Slicing a valley into transverse oscillators

(a) A particle in two dimensions has H = −∇² + V with V = 4x⁴ + (x²/2 + 1/2)²(y − x/2)² (ħ²/2m = 1). E₀ is its lowest energy. Bound E₀ from below by solving for y at fixed x, and from above by a trial state.
(b) As in (a), with V = 4x⁴ + (2x² + 1/2)²(y − x/2)².
(c) As in (a), with V = 4x⁴ + (4x² + 1/2)²(y − x/2)².

Bounds are rounded outwards (lower ones down, upper ones up). Gaps and percentages come from the rounded numbers as printed.

(a) At fixed x the y oscillator has energy at least x²/2 + 1/2. So E₀ is at least the lowest level of a particle on the line, for which now V = 4x⁴ + x²/2 + 1/2. Its ground state is even, so work on x > 0. For real W(x), integrating ‖ψ′ + Wψ‖² by parts gives H = A†A + U, with A = d/dx + W and U = V + W′ − W² (W(0) = 0 leaves no boundary term). As A†A ≥ 0, E₀ ≥ inf U, and a number lies under U if the difference can be written with no negative term.

With W = ax, U = 4x⁴ + (1/2 − a²)x² + a + 1/2, and inf U is largest near a = 1.69. For W = 3x/2,
  W′ = 3/2 and W² = 9x²/4
  U = 4x⁴ − 7x²/4 + 2
  U − 9/5 = 4x⁴ − 7x²/4 + 1/5 = 4(x² − 7/32)² + 11/1280 ≥ 0
so E₀ ≥ 9/5 = 1.8.

With W = bx² + ax, U = (4 − b²)x⁴ − 2abx³ + (1/2 − a²)x² + 2bx + a + 1/2, and inf U is largest near a = 1.62 and b = 0.666. For W = 4x²/5 + 8x/5,
  W′ = 8x/5 + 8/5 and W² = 16x⁴/25 + 64x³/25 + 64x²/25
  U = 84x⁴/25 − 64x³/25 − 103x²/50 + 8x/5 + 21/10
  U − 21/10 = 84x⁴/25 − 64x³/25 − 103x²/50 + 8x/5 = x(x − 3/4)²(84x/25 + 539/260) + (529/1300)x(x − 95/92)² ≥ 0
so E₀ ≥ 21/10 = 2.1.

Upper bound, in the plane. Under ψ², let x and y − κx/2 be independent Gaussians with variances α and β, and means 0. The Gaussian has ⟨H⟩ = 1/(4α) + 1/(4β) + κ²/(16β) + 12α² + β(3α²/4 + α/2 + 1/4) + (1 − κ)²(15α³/16 + 3α²/8 + α/16), and α = 1/5, β = 4/5 and κ = 2/5 give E₀ ≤ 5/4 + 5/16 + 1/80 + 12/25 + 38/125 + 63/5000 = 5929/2500 < 2.372.

So 2.100 ≤ E₀ ≤ 2.372, a gap of 12% of the zero-point energy. Numerically (uncertified) E₀ ≈ 2.3323. On the same scale the lower bounds 1.800 and 2.100 miss it by 23% and 10%, and the upper by 1.7%. The problem on the line has its level near 2.2952, so slicing causes 16% of the best lower bound's miss.

(b) At fixed x the y oscillator has energy at least 2x² + 1/2. So E₀ is at least the lowest level of a particle on the line, for which now V = 4x⁴ + 2x² + 1/2.

With W = ax, U = 4x⁴ + (2 − a²)x² + a + 1/2, and inf U is largest near a = 2.00. For W = 2x,
  W′ = 2 and W² = 4x²
  U = 4x⁴ − 2x² + 5/2
  U − 9/4 = 4x⁴ − 2x² + 1/4 = 4(x² − 1/4)² ≥ 0
so E₀ ≥ 9/4 = 2.25.

With W = bx² + ax, U = (4 − b²)x⁴ − 2abx³ + (2 − a²)x² + 2bx + a + 1/2, and inf U is largest near a = 1.96 and b = 0.563. For W = x²/2 + 2x,
  W′ = x + 2 and W² = x⁴/4 + 2x³ + 4x²
  U = 15x⁴/4 − 2x³ − 2x² + x + 5/2
  U − 29/12 = 15x⁴/4 − 2x³ − 2x² + x + 1/12 = x(x − 2/3)²(15x/4 + 3) + (1/3)(x − 1/2)² ≥ 0
so E₀ ≥ 29/12 > 2.41.

Upper bound, in the plane. The Gaussian has ⟨H⟩ = 1/(4α) + 1/(4β) + κ²/(16β) + 12α² + β(12α² + 2α + 1/4) + (1 − κ)²(15α³ + 3α²/2 + α/16), and α = 1/6, β = 1/2 and κ = 1/2 give E₀ ≤ 3/2 + 1/2 + 1/32 + 1/3 + 11/24 + 35/1152 = 3287/1152 < 2.86.

So 2.41 ≤ E₀ ≤ 2.86, a gap of 16% of the zero-point energy. Numerically (uncertified) E₀ ≈ 2.756. On the same scale the lower bounds 2.25 and 2.41 miss it by 18% and 13%, and the upper by 3.8%. The problem on the line has its level near 2.608, so slicing causes 43% of the best lower bound's miss.

(c) At fixed x the y oscillator has energy at least 4x² + 1/2. So E₀ is at least the lowest level of a particle on the line, for which now V = 4x⁴ + 4x² + 1/2.

With W = ax, U = 4x⁴ + (4 − a²)x² + a + 1/2, and inf U is largest near a = 2.38. For W = 5x/2,
  W′ = 5/2 and W² = 25x²/4
  U = 4x⁴ − 9x²/4 + 3
  U − 8/3 = 4x⁴ − 9x²/4 + 1/3 = 4(x² − 9/32)² + 13/768 ≥ 0
so E₀ ≥ 8/3 > 2.66.

With W = bx² + ax, U = (4 − b²)x⁴ − 2abx³ + (4 − a²)x² + 2bx + a + 1/2, and inf U is largest near a = 2.36 and b = 0.464. For W = x²/3 + 7x/3,
  W′ = 2x/3 + 7/3 and W² = x⁴/9 + 14x³/9 + 49x²/9
  U = 35x⁴/9 − 14x³/9 − 13x²/9 + 2x/3 + 17/6
  U − 17/6 = 35x⁴/9 − 14x³/9 − 13x²/9 + 2x/3 = x(x − 1/2)²(35x/9 + 55/24) + (1/24)x(x − 3/2)² ≥ 0
so E₀ ≥ 17/6 > 2.83.

Upper bound, in the plane. The Gaussian has ⟨H⟩ = 1/(4α) + 1/(4β) + κ²/(16β) + 12α² + β(48α² + 4α + 1/4) + (1 − κ)²(60α³ + 3α² + α/16), and α = 1/6, β = 1/3 and κ = 2/3 give E₀ ≤ 3/2 + 3/4 + 1/12 + 1/3 + 3/4 + 107/2592 = 8963/2592 < 3.46.

So 2.83 ≤ E₀ ≤ 3.46, a gap of 19% of the zero-point energy. Numerically (uncertified) E₀ ≈ 3.259. On the same scale the lower bounds 2.66 and 2.83 miss it by 18% and 13%, and the upper by 6.2%. The problem on the line has its level near 2.984, so slicing causes 64% of the best lower bound's miss.